Sums of squares for a spin-½ chain with XZX, YY and Z terms

Each site n ∈ ℤ has a spin ½, with Pauli matrices Xₙ, Yₙ, Zₙ, and

H = Σₙ [XₙZₙ₊₁Xₙ₊₂ − YₙYₙ₊₁ − Zₙ].

Bound the ground-state energy per site, e, by writing H as a constant plus squares.

Bounds are rounded outwards (lower ones down, upper ones up), but values after ≈ are rounded to the nearest. Gaps come from the printed numbers.

Term by term, e ≥ −3. Anticommuting terms do better: (X₁Z₂X₃ − Y₃Y₄ − Z₃)² = 3, so e ≥ −√3 ≥ −1.733.

A square A†A has a nonnegative mean, and a Pauli string's lies in [−1, 1]. Write ≃ for equality once summed over translates.
A = 7 − 4Z₂ − 4Y₁Y₂ + 4X₂Z₃X₄ has A†A = 97 − 56Z₂ − 56Y₁Y₂ + 56X₂Z₃X₄ ≃ 97 − 56Z₁ − 56Y₁Y₂ + 56X₁Z₂X₃.
The summand of H is then ≃ (1/56) A†A − 97/56, so e ≥ −97/56 ≈ −1.7321. That does no better than the anticommuting sets.

Matrix-product states of bond dimension χ give e ≤ −1.483 (χ = 2), −1.594 (χ = 4) and −1.599 (χ = 8 to 32). The best product state found has −1.250, which puts the correlation energy at about 0.349. Gaps to −1.599 below are fractions of that.

A semidefinite program finds the best squares built from all strings, of limited length, in a window of sites, with leftover terms of H bounded by their size:

most factors | most sites spanned | window | strings | e ≥ | gap | time
1 | 1 | 4 | 13 | −2.332 | 210% | 0.01 s
1 | 1 | 12 | 37 | −2.311 | 204% | 0.02 s
2 | 2 | 4 | 40 | −1.7321 | 38% | 0.02 s
2 | 2 | 10 | 112 | −1.673 | 21% | 0.09 s
2 | 3 | 6 | 100 | −1.663 | 18% | 0.07 s
3 | 3 | 4 | 112 | −1.7321 | 38% | 0.07 s
3 | 3 | 6 | 208 | −1.649 | 14% | 0.5 s
2 | 3 | 10 | 184 | −1.647 | 14% | 0.3 s
3 | 3 | 8 | 304 | −1.624 | 7.2% | 3 s
3 | 4 | 6 | 397 | −1.649 | 14% | 2 s

So −1.624 ≤ e ≤ −1.599. The lower bound comes from the row (3, 3, 8), by a separate certificate that is not printed. The row (2, 3, 10) falls from −1.647 to −1.654 when the squares may not use Xₙ anywhere, −1.653 without Yₙ, −1.650 without XₙXₙ₊₁, −1.650 without YₙXₙ₊₁, −1.650 without XₙYₙ₊₁, −1.650 without ZₙYₙ₊₁, −1.650 without YₙZₙ₊₁ and −1.649 without XₙZₙ₊₁. Other strings, which it uses no more than these, were not tested.

uncertified mean | best row's optimum | trial state
XₙZₙ₊₁Xₙ₊₂ | −0.542 | −0.473
YₙYₙ₊₁ | 0.544 | 0.553
Zₙ | 0.537 | 0.573